Glauber dynamics of the Ising ferromagnet in a field on the body-centred cubic lattice

Every site of the body-centred cubic lattice (each site has 8 neighbours) has a spin + or −. A configuration's weight has a factor 5/4 per bond with equal spins and 2 per +. At rate 1 each site is redrawn given the rest. Bound the generator's least nonzero decay rate Δ, for all large periodic systems whose sides are multiples of 6 cells.

All bounds and ranges are rounded outwards (lower limits down, upper ones up). The percentage width comes from the printed bounds.

Dobrushin's bound. A one-site difference between two coupled copies heals at rate 1. It spreads to a neighbour no faster than its influence, the total variation by which it changes that neighbour's law. So Δ ≥ 1 − Σ influence. Throughout, outside neighbours are treated as independent, even if shared or adjacent, which only adds cases. A site's law, as one neighbour (the partner) changes, with one row for each value of its odds:
other neighbours | odds +:− without the partner | P(+) if the partner is +, − | influence (decimals rounded up)
+++++++ | 78125:8192 | 390625/423393, 15625/17673 | 0.0385
++++++− | 3125:512 | 15625/17673, 625/753 | 0.0542
+++++−− | 125:32 | 625/753, 25/33 | 200/2761
++++−−− | 5:2 | 25/33, 2/3 | 1/11
+++−−−− | 8:5 | 2/3, 32/57 | 2/19
++−−−−− | 128:125 | 32/57, 512/1137 | 800/7201
+−−−−−− | 2048:3125 | 512/1137, 8192/23817 | 0.1064
−−−−−−− | 32768:78125 | 8192/23817, 131072/521697 | 0.0928
With the largest influences rounded up, 1 − (8·0.1111) gives Δ ≥ 0.1112.

Pairs. Minus the generator is a sum H of projectors hₓ = 1 − (conditional average over site x), which commute unless adjacent, so H² ≥ H + Σ{h,h′} over bonds. Also {h,h′} ≥ −c(h + h′), with c the two sites' maximal correlation given the rest. The largest distinct values:
their odds without each other | joint weights | c²
128:125, 128:125 | [[16384,12800], [12800,15625]] | 0.01234
So the largest c equals the largest influence, and this gains nothing on Dobrushin.

The coefficient of h may depend on the other sites, which h leaves alone. An exact check shows {h,h′} + ah + a′h′ ≥ 0 with these a, listed by the site's odds without its partner, for partner +, −:
78125:8192 → 0.088, −0.011; 3125:512 → 0.103, −0.009; 32768:78125 → 0.307, 0.088; 125:32 → 0.121, −0.003; 128:125 → 0.201, 0.038; 2048:3125 → 0.239, 0.057; 5:2 → 0.143, 0.007; 8:5 → 0.17, 0.021
Over its bonds, a site's a add up, for example, to −0.011 + 7·0.103 = 0.71 amid +++++++−; −2·0.009 + 6·0.121 = 0.708 amid ++++++−−; −3·0.003 + 5·0.143 = 0.706 amid +++++−−−; 4·0.007 + 4·0.17 = 0.708 amid ++++−−−−; 3·0.201 + 5·0.021 = 0.708 amid +++−−−−−; 6·0.038 + 2·0.239 = 0.706 amid ++−−−−−−; 0.307 + 7·0.057 = 0.706 amid +−−−−−−−. The largest possible sum is 0.71, so Δ ≥ 0.29.

Clusters. A semidefinite program shares the products in H² among the bonds and the connected sets of k sites, so that each set's Σb{h,h′} + Σah is ≥ 0 for every boundary. Then Δ ≥ 1 − Σa, summed over the sets that contain a site.
k | shapes | boundary cases | Δ ≥ (each a constant) | Δ ≥ (each a depends on the neighbours) | unknowns in the latter | seconds
2 | 1 | 36 | 0.1112 | 0.297 | 16 | 0.04
3 | 1 | 288 | 0.120 | 0.323 | 55 | 0.6
4 | 3 | 2758 | 0.129 | 0.348 | 129 | 32
Without the positive products of non-neighbours, k = 4 gives 0.314.

Upper bound. Δ ≤ ⟨H²⟩/⟨H⟩ for any test function. Take Σεₓuₓ, with u = 1, −1 on +, − and ε of one sign. With dₓ = hₓuₓ, the ratio is 1 + 2Σ_bonds Re(ε*ε′)⟨dd′⟩/Σ_sites |ε|²⟨d²⟩. Each average lies between its extremes over all boundary conditions of a surrounding patch:
patch | ⟨d²⟩ | ⟨dd′⟩ | Δ ≤
16 sites (0.08 s) | 0.386 to 0.857 | −0.09 to −0.0187 | 0.826
20 sites (1 s) | 0.39 to 0.823 | −0.0825 to −0.0191 | 0.815
Per cell, the last is 1 + (−8·0.0191)/(0.823). So 0.348 ≤ Δ ≤ 0.815, a width of 57% of the upper bound.